Ising chain, with J₁, J₃, K, L and h

An infinite chain has spins σ = ±1. The energy is the sum over i of w = J₁σᵢ₋₁σᵢ + J₃σᵢ₋₃σᵢ + Kσᵢ₋₃σᵢ₋₁σᵢ + Lσᵢ₋₄σᵢ₋₂σᵢ − hσᵢ. Bound the least energy per site, E₀, over all sequences, for (J₁, J₃, K, L, h) = (−4, 4, 3, −5, 1), (−3, 4, 2, −1, 3) and (5, 1, 5, −6, 2).

A sequence is a walk v → v′ on 16 states, the last four symbols, and w(x) is the cost of appending x. For any function u, u(v′) − u(v) telescopes, so E₀ ≥ min [w + u(v′) − u(v)] over all steps. Any cycle's mean cost is an upper bound, and the best u reaches the minimum mean cycle.

For (−4, 4, 3, −5, 1), no step is cheaper than appending + to +−++, so E₀ ≥ −4 − 4 − 3 − 5 − 1 = −17. Howard's policy iteration chooses one step p from each state, at first the cheapest. It keeps the best cycle, reroutes the states that miss it, and solves u(v) = w − (cycle mean) + u(v′) along p. The next round takes the steps of least w + u(v′). The table gives each round's p, after rerouting, and its u.

v | w(+) | w(−) | p₁ | u₁ | p₂ | u₂
++++ | −3 | 3 | − | 28/3 | − | 10
+++− | −1 | 1 | + | 0 | − | 0
++−+ | 7 | −7 | − | −16/3 | − | −2
++−− | 9 | −9 | − | −12 | − | −8
+−++ | −17 | 17 | + | −34/3 | + | −10
+−+− | −3 | 3 | + | −14/3 | + | −2
+−−+ | −7 | 7 | + | −2 | + | 0
+−−− | 7 | −7 | − | −28/3 | − | −6
−+++ | 7 | −7 | − | −2/3 | − | 0
−++− | 9 | −9 | − | −44/3 | − | −10
−+−+ | −3 | 3 | + | −8 | + | −6
−+−− | −1 | 1 | + | 10/3 | − | 2
−−++ | −7 | 7 | + | −4/3 | + | 0
−−+− | 7 | −7 | − | 8/3 | − | 2
−−−+ | −17 | 17 | + | −12 | + | −10
−−−− | −3 | 3 | + | −26/3 | + | −6

Gaps are relative to the full range of the energy per site, from the minimum to the maximum mean cycle, 18.
Round 1: repeating (+−+++−) gives E₀ ≤ −19/3. The worst step, −+−− → +−−−, gives E₀ ≥ 1 − 28/3 − 10/3 = −35/3, a gap of 30%.
Round 2: repeating (−−−+++−) gives E₀ ≤ −7. Take u = u₂. Then no excess Δ = w + u(v′) − u(v) + 7 is negative:

v | u | Δ(+) | Δ(−)
++++ | 10 | 4 | 0
+++− | 0 | 4 | 0
++−+ | −2 | 6 | 0
++−− | −8 | 24 | 0
+−++ | −10 | 0 | 24
+−+− | −2 | 0 | 14
+−−+ | 0 | 0 | 16
+−−− | −6 | 10 | 0
−+++ | 0 | 24 | 0
−++− | −10 | 24 | 0
−+−+ | −6 | 0 | 14
−+−− | 2 | 4 | 0
−−++ | 0 | 0 | 4
−−+− | 2 | 6 | 0
−−−+ | −10 | 0 | 36
−−−− | −6 | 0 | 10

Δ vanishes along −−−− → −−−+ → −−++ → −+++ → +++− → ++−− → +−−− → −−−−, which repeats (+++−−−−), so E₀ = (3J₁ − 5J₃ − K + 3L + h)/7 = −7. No other cycle ties. A cheapest fault, …(+++−−−−) ++−−−− (+++−−−−)…, pays 4 on −−++ → −++−. Now vary K alone. As E₀ is concave, certificates at the crossings and limits (not shown) prove the whole table.

a ground state | E₀ | range
(+) | K − 6 | K ≤ −2
(++−−−−) | (K − 22)/3 | −2 ≤ K ≤ 8/5
(+++−−−−) | (−46 − K)/7 | 8/5 ≤ K ≤ 13/2
(+++−+−) | (−16 − K)/3 | 13/2 ≤ K ≤ 47/7
(+++−+−−) | (−6 − 7K)/7 | K ≥ 47/7

For (−3, 4, 2, −1, 3), no step is cheaper than appending + to +−++, so E₀ ≥ −3 − 4 − 2 − 1 − 3 = −13.

v | w(+) | w(−) | p₁ | u₁ | p₂ | u₂
++++ | −1 | 1 | − | 6 | − | 6
+++− | 1 | −1 | − | 0 | − | 0
++−+ | 1 | −1 | − | 6 | + | 2
++−− | 3 | −3 | − | −4 | − | −4
+−++ | −13 | 13 | + | −4 | + | −4
+−+− | −3 | 3 | + | 2 | + | 2
+−−+ | −11 | 11 | + | −8 | + | −8
+−−− | −1 | 1 | + | −6 | + | −6
−+++ | 1 | −1 | − | 4 | − | 4
−++− | 3 | −3 | − | −2 | − | −2
−+−+ | −1 | 1 | + | 0 | + | 0
−+−− | 1 | −1 | − | −2 | − | −2
−−++ | −11 | 11 | + | −2 | + | −2
−−+− | −1 | 1 | + | 4 | + | 4
−−−+ | −13 | 13 | + | −10 | + | −10
−−−− | −3 | 3 | + | −8 | + | −8

Gaps are relative to the full range, 32/3.
Round 1: repeating (−−+++−) gives E₀ ≤ −5. The worst step, ++−+ → +−++, gives E₀ ≥ 1 − 4 − 6 = −9, a gap of 38%.
Round 2: repeating (−−+++−) gives E₀ ≤ −5. Take u = u₂. Then no excess Δ = w + u(v′) − u(v) + 5 is negative:

v | u | Δ(+) | Δ(−)
++++ | 6 | 4 | 0
+++− | 0 | 8 | 0
++−+ | 2 | 0 | 4
++−− | −4 | 4 | 0
+−++ | −4 | 0 | 20
+−+− | 2 | 0 | 4
+−−+ | −8 | 0 | 28
+−−− | −6 | 0 | 4
−+++ | 4 | 8 | 0
−++− | −2 | 12 | 0
−+−+ | 0 | 0 | 8
−+−− | −2 | 0 | 0
−−++ | −2 | 0 | 16
−−+− | 4 | 0 | 0
−−−+ | −10 | 0 | 32
−−−− | −8 | 0 | 8

Δ vanishes along +−−− → −−−+ → −−++ → −+++ → +++− → ++−− → +−−−, which repeats (+++−−−), so E₀ = (J₁ − 3J₃)/3 = −5. No other cycle ties. A cheapest fault, …(+++−−−) −+++−−− (+++−−−)…, pays 4 on +−−− → −−−−. Now vary L alone.

a ground state | E₀ | range
(+++−+−) | L − 2 | L ≤ −7/2
(+++−−−−) | (3L − 28)/7 | −7/2 ≤ L ≤ −7/3
(+++−−−) | −5 | −7/3 ≤ L ≤ 1/3
(+++−−) | (−24 − 3L)/5 | 1/3 ≤ L ≤ 2
(++++−−) | −4 − L | L ≥ 2

For (5, 1, 5, −6, 2), no step is cheaper than appending + to +++−, so E₀ ≥ −5 + 1 − 5 − 6 − 2 = −17.

v | w(+) | w(−) | p₁ | u₁ | p₂ | u₂ | p₃ | u₃
++++ | 3 | −3 | − | −14/3 | − | −14/3 | − | 22/3
+++− | −17 | 17 | + | −28/3 | + | −28/3 | + | 0
++−+ | 15 | −15 | − | 0 | − | 0 | − | 20/3
++−− | −5 | 5 | + | 8/3 | + | 8/3 | + | 82/3
+−++ | −9 | 9 | + | −18 | + | −18 | + | −10/3
+−+− | −9 | 9 | − | 22/3 | − | 22/3 | + | 34/3
+−−+ | 3 | −3 | − | 0 | − | 0 | + | 22
+−−− | 3 | −3 | − | 28/3 | − | −4 | − | 56/3
−+++ | 15 | −15 | − | −50/3 | − | −50/3 | − | −14/3
−++− | −5 | 5 | + | 8/3 | + | 8/3 | + | 12
−+−+ | 3 | −3 | − | 12 | + | −22/3 | + | 10
−+−− | −17 | 17 | + | −28/3 | + | −28/3 | + | 46/3
−−++ | 3 | −3 | − | 22/3 | + | −6 | + | 26/3
−−+− | 3 | −3 | − | −14/3 | − | −14/3 | − | 68/3
−−−+ | −9 | 9 | + | 6 | + | −22/3 | + | 10
−−−− | −9 | 9 | + | 14/3 | + | −26/3 | + | 34/3

Gaps are relative to the full range, 58/3.
Round 1: repeating (−−+) gives E₀ ≤ −23/3. The worst step, −+−+ → +−++, gives E₀ ≥ 3 − 18 − 12 = −27, a gap of 100%.
Round 2: repeating (−−+) gives E₀ ≤ −23/3. The worst step, +−+− → −+−+, gives E₀ ≥ −9 − 22/3 − 22/3 = −71/3, a gap of 83%.
Round 3: repeating (+−+++−) gives E₀ ≤ −31/3. Take u = u₃. Then no excess Δ = w + u(v′) − u(v) + 31/3 is negative:

v | u | Δ(+) | Δ(−)
++++ | 22/3 | 40/3 | 0
+++− | 0 | 0 | 164/3
++−+ | 20/3 | 46/3 | 0
++−− | 82/3 | 0 | 20/3
+−++ | −10/3 | 0 | 104/3
+−+− | 34/3 | 0 | 70/3
+−−+ | 22 | 0 | 8
+−−− | 56/3 | 14/3 | 0
−+++ | −14/3 | 112/3 | 0
−++− | 12 | 0 | 92/3
−+−+ | 10 | 0 | 26/3
−+−− | 46/3 | 0 | 92/3
−−++ | 26/3 | 0 | 32/3
−−+− | 68/3 | 2/3 | 0
−−−+ | 10 | 0 | 32
−−−− | 34/3 | 0 | 58/3

Δ vanishes along +−+− → −+−+ → +−++ → −+++ → +++− → ++−+ → +−+−, which repeats (+++−+−), so E₀ = (3L − J₁ − J₃ − K − h)/3 = −31/3. No other cycle ties. A cheapest fault, …(+++−+−) +− (+++−+−)…, pays 26/3 on −+−+ → +−+−. Now vary L alone.

a ground state | E₀ | range
(+++−+−) | (3L − 13)/3 | L ≤ −19/9
(+++−+−−) | (L − 43)/7 | −19/9 ≤ L ≤ 1
(+−) | −6 | 1 ≤ L ≤ 5
(++++−−) | −1 − L | L ≥ 5